The monomer–dimer gas on a two-dimensional net with coordination 5 and 6

The infinite net has sites A, B, C and D in each cell (r₁,r₂). The bonds are A–B, A–B(1,0), A–C, A–C(0,−1), A–D(0,−1), B–C, B–C(−1,0), B–D, B–D(0,−1), C–D, C–D(1,0) and their translates, where a bare letter means cell 0. Dimers cover bonds, no two sharing a site, with activity z = 2. Bound the pressure p = lim (ln Z)/N per site.

Bounds are rounded outwards (lower ones down, upper ones up). Gaps and percentages come from the printed numbers.

By Heilmann–Lieb the matching polynomial's roots are real, with squares x ≤ 4(6 − 1) = 20. So p is the mean of g(x) = ½ ln(1 + 2x), whose derivatives alternate in sign. By Godsil, ⟨xᵏ⟩ counts closed walks of length 2k on the tree of self-avoiding paths.

From A or D, the paths of 1, 2, … steps number 5, 24, 100, 406, 1630, and the closed walks of 2, 4, … steps 5, 5² + 4×5 + 4 = 49, 5³ + 2×5×24 + 4×5² + 4² + 100 = 581, then 7519 and 102261.
From B or C, the paths of 1, 2, … steps number 6, 26, 108, 438, 1754, and the closed walks of 2, 4, … steps 6, 6² + 4×4 + 2×5 = 62, 6³ + 2×6×26 + 4×4² + 2×5² + 108 = 750, then 9792 and 133760.
With six rings of 3 bonds per cell, the mean first departs from that on the tree of all non-reversing paths at k = 3: 1349/2 − 6×6/4 = 1331/2.

For k = 0, 1, …, the moments mₖ = ⟨xᵏ⟩ begin 1, 11/2, 111/2, 1331/2, 17311/2, 236021/2, 3318693/2, 47689891/2. The means of (20 − x)xᵏ begin 29/2, 109/2, 889/2, 9309/2, 110199/2, 1401727/2.

A Gauss, Radau or Lobatto rule replaces the spectrum by a few weighted nodes with the same moments up to order K, fixing none, one or both ends of x's range as nodes. The others are the roots of a polynomial that is orthogonal under the weight which vanishes at those ends. The rule integrates a Hermite interpolant of g, whose remainder has one sign, so rules with a node at 0 give lower bounds and the others upper bounds.
K = 1: Lobatto gives (29/40) g(0) + (11/40) g(20), so p ≥ 0.510.
   Gauss gives g(11/2), so p ≤ 1.243.
K = 2: Radau gives (101/222) g(0) + (121/222) g(111/11), so p ≥ 0.832.
   Radau gives (841/942) g(109/29) + (101/942) g(20) ≈ 0.9562 + 0.1991, so p ≤ 1.156.
K = 3: Lobatto gives (695/1778) g(0) + 0.5642 g(889/109) + (58/1291) g(20) ≈ 0 + 0.804 + 0.083, so p ≥ 0.887.
   Gauss, from the roots of 101x² − 1441x + 2320, gives 0.6546 g(1.850) + 0.3454 g(12.42) ≈ 0.5065 + 0.5616, so p ≤ 1.069.
K = 4: Radau, from the roots of 58x² − 1067x + 3749, gives 0.2933 g(0) + 0.46532 g(4.7295) + 0.24140 g(13.667) ≈ 0 + 0.5462 + 0.4036, so p ≥ 0.949.
   Radau, from the roots of 695x² − 8653x + 11218, gives 0.5942 g(1.470) + 0.3869 g(10.98) + 0.018931 g(20) ≈ 0.4074 + 0.6062 + 0.0352, so p ≤ 1.049.
K = 5: Lobatto, from the roots of 22436x² − 373599x + 1130943, gives 0.26572 g(0) + 0.44434 g(3.9770) + 0.28203 g(12.675) + 0.0079100 g(20) ≈ 0 + 0.487 + 0.461 + 0.015, so p ≥ 0.963.
   Gauss, from the roots of 8796x³ − 198089x² + 1086073x − 833200, gives 0.4762 g(0.9131) + 0.3443 g(7.202) + 0.1795 g(14.41) ≈ 0.247 + 0.471 + 0.305, so p ≤ 1.023.
K = 6: Radau, from the roots of 416600x³ − 11097452x² + 82997873x − 150347081, gives 0.2163 g(0) + 0.3784 g(2.668) + 0.2662 g(9.093) + 0.1391 g(14.88) ≈ 0 + 0.349 + 0.393 + 0.238, so p ≥ 0.980.
   Radau, from the roots of 6010330x³ − 125076680x² + 614151049x − 403429579, gives 0.4416 g(0.7745) + 0.3408 g(6.317) + 0.2143 g(13.72) + 0.003274 g(20) ≈ 0.207 + 0.445 + 0.359 + 0.006, so p ≤ 1.017.

Gaps are relative to the last row's midpoint, p ≈ 0.997, and K = 9 is skipped.
K | p ≥ | p ≤ | gap/p
6 | 0.980 | 1.017 | 3.7%
7 | 0.984 | 1.008 | 2.4%
8 | 0.991 | 1.006 | 1.5%
10 | 0.9949 | 1.0007 | 0.58%
11 | 0.9955 | 0.9993 | 0.38%
These rules and 11 exact moments took 0.9 s. The Mayer series begins 11/2 − 111/2 + 2662/3 − 17311 ≈ −16474, with growing terms. Over a range of z, K = 8 gives:
z | p ≥ | p ≤
1/2 | 0.53781 | 0.53846
1 | 0.7499 | 0.7538
2 | 0.991 | 1.006
4 | 1.252 | 1.288
8 | 1.525 | 1.595
20 | 1.895 | 2.026

The covered share of the sites is ρ = ⟨zx/(1 + zx)⟩. Its derivatives in x alternate too, and the rules without the top node are Padé approximants. These are the first few.
ρ ≤ 11z/(2 + 11z) ≤ 0.9167
ρ ≥ 121z/(22 + 222z) ≥ 0.5193
ρ ≤ (1111z + 4640z²)/(202 + 2882z + 4640z²) ≤ 0.8474
ρ ≥ (638z + 5299z²)/(116 + 2134z + 7498z²) ≥ 0.6537
ρ ≤ (96756z + 1202623z² + 1666400z³)/(17592 + 396178z + 2172146z² + 1666400z³) ≤ 0.8032
K = 11 gives 0.741 ≤ ρ ≤ 0.758. The Bethe approximation, which ignores rings, gives p ≈ 1.0023, and that lies 0.30% of p above the upper bound.